Two equal rooms joined by two doors

The hard box 0 < x < 6, 0 < y < 5 has a thin hard wall at x = 3, open for 1 < y < 2 and 3 < y < 4. Bound the lowest levels of the continuum −∇².

Bounds, including those on the lowest level's shift, are rounded outwards (lower ones down, upper ones up). Gaps and the shift come from the printed numbers.

Without the wall, the first levels are 61π²/900 = 0.6689 and 34π²/225 = 1.4914. With the doors shut, the first is 34π²/225 = 1.4914. At energy E, the mode sin qy with q = mπ/5 has κ = √(q² − E), and with unit value at the wall and zero at both ends, its slope drops there by D = 2κ coth 3κ.

Weinstein's method lowers the levels by relaxing ψ = 0 on the wall to the single condition ∫gψ dy = 0. Take g = 2 on (0, 0.75), 9 on (0.75, 1), 12 on (2, 2.25), 6 on (2.25, 2.75), 12 on (2.75, 3), 9 on (4, 4.25) and 2 on (4.25, 5), so that G = ∫g sin qy dy = [2 + 7 cos(3q/4) − 9 cos(q) + 12 cos(2q) − 6 cos(9q/4) + 6 cos(11q/4) − 12 cos(3q) + 9 cos(4q) − 7 cos(17q/4) − 2 cos(5q)]/q. At E = 1.31:

m | κ | D | G | G²/D ≤
1 | 0.95667i | −6.871 | 11.859 | −20.46
3 | 1.4977 | 2.996 | −1.176 | 0.47
5 | 2.9257 | 5.851 | 8.790 | 13.21
7 | 4.2467 | 8.493 | −2.953 | 1.03
9 | 5.538 | 11.08 | −3.776 | 1.29
11 | 6.816 | 13.63 | 2.179 | 0.35
13 | 8.088 | 16.18 | −0.823 | 0.05
15 | 9.355 | 18.71 | 6.831 | 2.50
17 | 10.62 | 21.24 | −1.638 | 0.13
19 | 11.883 | 23.77 | −1.151 | 0.06

The modes that the table skips have G = 0. The later terms add at most 0.92, for a total of at most −0.45. A negative total means that the constraint removes the one level below E, so λ₁ ≥ 1.31. From above, let ψ solve −∇²ψ = Eψ in each room. Across the doors it is piecewise linear, with 0 at the ends and 1 at 1.5 and 1 at 3.5. Its transform is F = [−2 sin(q) + 4 sin(3q/2) − 2 sin(2q) − 2 sin(3q) + 4 sin(7q/2) − 2 sin(4q)]/q². At E = 1.38:

m | κ | D | F | F²D ≤
1 | 0.99258i | −12.007 | 0.8024 | −7.730
3 | 1.474 | 2.949 | 0.287 | 0.243
5 | 2.9137 | 5.827 | −0.8106 | 3.829
7 | 4.2384 | 8.477 | 0.203 | 0.350
9 | 5.532 | 11.06 | 0.395 | 1.726
11 | 6.811 | 13.62 | −0.2643 | 0.952
13 | 8.083 | 16.17 | −0.0588 | 0.056
15 | 9.351 | 18.70 | 0.090 | 0.152
17 | 10.617 | 21.23 | −0.009 | 0.002
19 | 11.88 | 23.76 | −0.002 | 0.001

The modes that the table skips have F = 0. The later terms add at most 0.210, for a total of at most −0.209. This has the sign of ∫|∇ψ|² − Eψ², so λ₁ ≤ 1.38. With several functions of each kind the sums become matrices, whose negative eigenvalues count the levels. The first row below starts afresh, with a constant g on each piece of wall and a single hat function in each door, and later rows subdivide these, most finely near the wall's tips. Levels that the first row already fixes to within 0.05% are left out.

functions g, ψ | λ₁ | λ₃ | λ₅ | λ₁'s gap/shift | time
3, 2 | 1.27 to 1.38 | 2.22 to 2.51 | 3.83 to 4.26 | 70% | 0.1 s
10, 6 | 1.315 to 1.353 | 2.413 to 2.472 | 4.01 to 4.16 | 24% | 0.2 s
20, 14 | 1.3281 to 1.3377 | 2.435 to 2.450 | 4.065 to 4.103 | 6.1% | 0.3 s
44, 34 | 1.33238 to 1.33311 | 2.442 to 2.444 | 4.081 to 4.085 | 0.46% | 0.6 s

The shift of λ₁ from the shut room is 0.1582 to 0.1591, and the table divides by the first. This shift is also the splitting from the lowest odd state, since that ignores the doors.